The saturation field of the Hubbard model on the simple cubic lattice

Spin-½ electrons move on an infinite three-dimensional lattice. The bond vectors, in the lattice basis, are (1,0,0), (0,1,0), (0,0,1). Each site has six bonds.

  H = −Σ_bonds t T_ij + Σ_sites (U/2) q_i²,

with T_ij = Σ_σ (c†_iσ c_jσ + h.c.) and q_i = n_i − 1. Here t = 1 and U = 12. There is n = 1 electron per site. A field adds −ω times the total Sᶻ. What is the least ω = ω_c at which the state with all spins up is a ground state?

Bounds are rounded outwards (lower ones down, upper ones up), and Lanczos's values of Δ up; a tiny safety margin can shift even round values. Percentages come from the printed bounds.

A lower bound on ω_c. The polarized state cannot hop, and is an eigenstate of H with energy 0 per site. If one flipped spin changes H by Δ, a dilute gas of them wins for ω < −Δ. Apply S⁻_i, summed over the cells R with phase exp(ik·R) at k = (π, π, π). Lanczos's recursion from this state has the diagonal elements 0, 12, 12, 12, 12 and squared couplings 24, 36, 340/9, 308/9. Two vectors give Δ = 6 − √(36 + 24) ≤ −1.7459, and further ones −2.0822, −2.1730 and −2.1973.
A larger basis has every configuration, up to translation, that H reaches in a few steps from a flip within one site. With 129 of them, the lowest Δ is about 0.000 at k = (0, 0, 0), −0.329 at (0, 0, π/2), −0.649 at (0, 0, π), −1.013 at (0, π, π/2), −1.366 at (0, π, π), −1.608 at (2π/3, 2π/3, 2π/3) and −2.198 at (π, π, π). At k = (π, π, π) the proved bounds are:
steps | configurations | ω_c is at least
1 | 7 | 1.7459
2 | 25 | 2.0822
3 | 63 | 2.1734
4 | 129 | 2.1983
6 | 377 | 2.2071
8 | 833 | 2.2077
The flip can also fall apart. A hole at k = (π, π, π) changes H by at most 0.0000, and a distant down electron at k = (0, 0, 0) by at most 0.0000, which together prove nothing.

An upper bound. Spread the terms of one cell of H − ωSᶻ over equivalent places in a cluster operator h. The whole is then a positive sum of symmetric copies of h, so if all spins up is lowest in each, it is an exact ground state. The table has the least ω for which this was proved, with each type of term's total shared equally and with the shares optimized. Sites are named by position, so 100 is the site at (1,0,0).
row | sites | bonds | equal weights | optimized | excess over 2.2077 | seconds
(a) | 000 001 | 1 | 7.417 | 7.417 | 236% | <0.1
(b) | 000 001 010 | 2 | 7.138 | 6.001 | 172% | <0.1
(c) | 000 001 010 011 | 4 | 5.420 | 5.420 | 146% | <0.1
(d) | 000 001 010 100 | 3 | 7.753 | 5.212 | 136% | <0.1
(e) | 000 001 010 011 100 | 5 | 5.943 | 4.862 | 120% | 0.2
(f) | 001 010 011 012 021 | 4 | 8.552 | 4.685 | 112% | 0.1
(g) | 000 001 010 011 100 101 | 7 | 5.228 | 4.565 | 107% | 0.6
(h) | 001 010 011 012 021 111 | 5 | 9.397 | 4.300 | 95% | 0.6
(i) | 000 001 010 011 100 101 110 | 9 | 4.861 | 4.366 | 98% | 2
(j) | 011 101 110 111 112 121 211 | 6 | 10.246 | 4.001 | 81% | 2

Row (a), with sites numbered from 1 as listed, has bonds 12. At ω = 7.42, take
  h = −3 T_12 + 6(q_1² + q_2²)/2 − 7.42(Sᶻ_1 + Sᶻ_2)/2.
All spins up has −3.71. With Sᶻ lower by ½, 1, 3/2, … the lowest levels exceed that by about 1.86, 0.002, 5.57, 7.42. So ω_c ≤ 7.42. The table's 7.417 has a separate certificate, not shown, with less rounded coefficients.

Row (b) has bonds 12 13. At ω = 6.01, take
  h = −3(T_12 + T_13)/2 + 4.5 q_1² + 1.5(q_2² + q_3²)/2 − 3.003 Sᶻ_1 − 3.007(Sᶻ_2 + Sᶻ_3)/2.
All spins up has −3.005. The levels exceed that by about 0.66, 0.003, 1.12, 1.32, 4.91, 6.01. So ω_c ≤ 6.01. The table's 6.001 has a separate certificate.

Row (g) has bonds 12 13 15 24 26 34 56. At ω = 4.57, take
  h = −0.956 T_12 − 1.852(T_13 + T_15 + T_24 + T_26)/4 − 0.192(T_34 + T_56)/2 + 4.651(q_1² + q_2²)/2 + 1.349(q_3² + q_4² + q_5² + q_6²)/4 − 2.88(Sᶻ_1 + Sᶻ_2)/2 − 1.69(Sᶻ_3 + Sᶻ_4 + Sᶻ_5 + Sᶻ_6)/4.
All spins up has −2.285. The levels exceed that by about 0.22, 0.0009, 0.34, 0.27, 0.68, 0.61, 1.01, 1.02, 2.06, 2.15, 4.19, 4.57. So ω_c ≤ 4.57. The table's 4.565 has a separate certificate.

Row (h) has bonds 13 23 34 35 36. At ω = 4.3, take
  h = −3(T_13 + T_23 + T_34 + T_35 + T_36)/5 + 1.925(q_1² + q_2² + q_4² + q_5² + q_6²)/5 + 4.075 q_3² − 2.15(Sᶻ_1 + Sᶻ_2 + Sᶻ_4 + Sᶻ_5 + Sᶻ_6)/5 − 2.15 Sᶻ_3.
All spins up has −2.15. The levels exceed that by about 0.23, 0.0002, 0.42, 0.32, 0.78, 0.67, 1.16, 1.04, 1.56, 1.41, 3.94, 4.30. So ω_c ≤ 4.3.

Row (j) is best, and equal weights reach only 4.861. Result: 2.2077 ≤ ω_c ≤ 4.001. So no larger complex can lie more than 1.7933 per flip below the best of the trial states. The upper bound comes from row (j), by a separate certificate that is not shown.